14 s and d bosons between the U(5), O(6) and SU(3) limits: the lowest L = 4 level

In the interacting boson model of a nucleus, 14 bosons occupy one s and five d states. With n_d the number of d bosons, d̃_m = (−1)^m d_(−m) and T_k = [d† × d̃] coupled to rank k,
H = 110 n_d − Q·Q + 2 T₄·T₄, Q = d†s + s†d̃ − 0.2 (√7/2) T₂,
in units of the quadrupole strength. Bound E, the lowest energy with angular momentum L = 4.

Bounds are rounded outwards (lower ones down, upper ones up), and gaps come from the printed numbers. In the pair matrices, diagonal elements are rounded down, and the others away from zero.

Q = 0.8 Q′ + 0.2 Q″ mixes generators of O(6) and SU(3), so Q·Q = 0.8 Q′·Q′ + 0.2 Q″·Q″ − 0.28 T₂·T₂. In the labels σ of O(6) and τ of O(5), Q′·Q′ = σ(σ + 4) − τ(τ + 3), while Q″·Q″ = C/2 − 3L(L + 1)/8 with the SU(3) Casimir C = λ² + μ² + λμ + 3λ + 3μ, and T₂·T₂ = [4n_d(n_d + 5) − 4τ(τ + 3) + L(L + 1)]/14. Also T₄·T₄ = 18n_d(n_d + 5)/35 − [3τ(τ + 3) + L(L + 1)]/14. So at L = 4, H = f − 0.8 σ(σ + 4) − 0.1 C, with f = (4044/35) n_d + (194/175) n_d² + (51/175) τ(τ + 3) − 67/70, and E is at least the sum of the parts' minima. This L allows τ = 2, 3, 4, 5, 6, … with n_d = τ, τ + 2, …, and f is least at n_d = 2, τ = 2. With σ ≤ 14 and C ≤ 28·31 (at λ = 28, μ = 0), E ≥ 83117/350 − 201.6 − 86.8 ≥ −50.93. The first two parts both conserve τ, and together are tridiagonal in n_d, since σ(σ + 4) = 14·18 − P†P with P = d̃·d̃ − s². At τ = 2 the diagonal is (49517/350, 128333/350, 214733/350, 308717/350, 82057/70, 519437/350, 636173/350) and the off-diagonal −0.8·(√2376, √3960, √4368, √3600, √2040, √456), with no eigenvalue below 134.76. Next, τ = 3 has none below 240.77, τ = 4 none below 351.49 and τ = 5 none below 466.80, nor do the remaining τ. So E ≥ 134.76 − 86.8 ≥ 47.96.

H is also a sum over 91 pairs, once one-body terms are shared among 13 partners. On the pair states (s², d²) of spin 0, (sd, d²) of spin 2 and d² of spin 4, the pair Hamiltonian, rounded so that its lowest eigenvalues can only fall, is [−0.7693, −4.4722; −4.4722, 24.3723], [6.2715, 0.7484; 0.7484, 19.3994] and 17.3294, with lowest eigenvalues ≥ −1.5412, 6.2289 and 17.3294. So E ≥ 91·(−1.5412) ≥ −140.25. Fixing ⟨L·L⟩ = 20 gives −66.02. That optimum is no state, since its unrounded moments give ⟨|d†s − s†d̃|²⟩ ≈ −4.2 and ⟨T₃·T₃⟩ ≈ −0.60.

Squares of one-body operators can't be negative, so they can be subtracted from H first, as can any multiple of L·L − 20, which vanishes in this sector. The best choice, rounded, is O₁†·O₁ + 1.94 (L·L − 20), with O₁ = −0.3 d†s + 2.4 s†d̃. The pair matrices become [−0.4121, −1.2522; −1.2522, 45.4017], [−0.5252, 0.7484; 0.7484, 28.7889] and −0.4411, with lowest eigenvalues ≥ −0.4464, −0.5443 and −0.4411. So E ≥ 91·(−0.5443) ≥ −49.54. Unrounded, the bound is −40.59. Reoptimized, it falls to −64.22 without the squares of rank 2, while any other one kind can be left out to these digits.

The lowest L = 4 states of the three symmetry limits, and diagonalization (508 states), give upper bounds. The relaxations' moments are uncertified.
source | bound on E | ⟨n_d⟩ | ⟨n_d²⟩ | ⟨Q·Q⟩ | ⟨T₄·T₄⟩
U(5) vibrator | ≤ 117.08 | 2.00 | 4.00 | 110.18 | 3.63
O(6) γ-soft rotor | ≤ 532.16 | 6.40 | 44.54 | 243.43 | 35.79
SU(3) rotor | ≤ 883.93 | 9.11 | 86.23 | 240.43 | 61.06
diagonalization | ≤ 105.99 | 2.10 | 4.61 | 133.50 | 4.20
with squares (30 ms) | ≥ −40.59 | 0.42 | 5.03 | 88.57 | 0.99
pairs and L·L (20 ms) | ≥ −66.02 | 0.60 | 8.40 | 139.66 | 3.83
So 47.96 ≤ E ≤ 105.99, with the lower bound from the tridiagonal matrices. Relative to the quadrupole energy 133.50, the gaps are 118% for the separate Casimirs, 43% for the tridiagonal bound, 129% for pairs with ⟨L·L⟩ fixed and 110% with squares. Those last two fix only the mean of L·L, and mixing 5/203 of the true L = 28 level into the L = 0 one meets that at the energy (5/203)·1576.98 + (198/203)·(−79.36) ≈ −38.56, which no positivity condition could exclude.

Two lower bounds and the upper bound, for even L up to 8:
L | tridiagonal | with squares | E ≤
0 | −148.52 | −79.40 | −79.36
2 | −52.57 | −67.78 | 10.89
4 | 47.96 | −40.59 | 105.99
6 | 152.92 | 2.14 | 205.74
8 | 262.20 | 60.43 | 309.97
E(2) − E(0) lies between 26.79 and 90.29, and the ratio [E(4) − E(0)]/[E(2) − E(0)] between 1.41 and 6.92.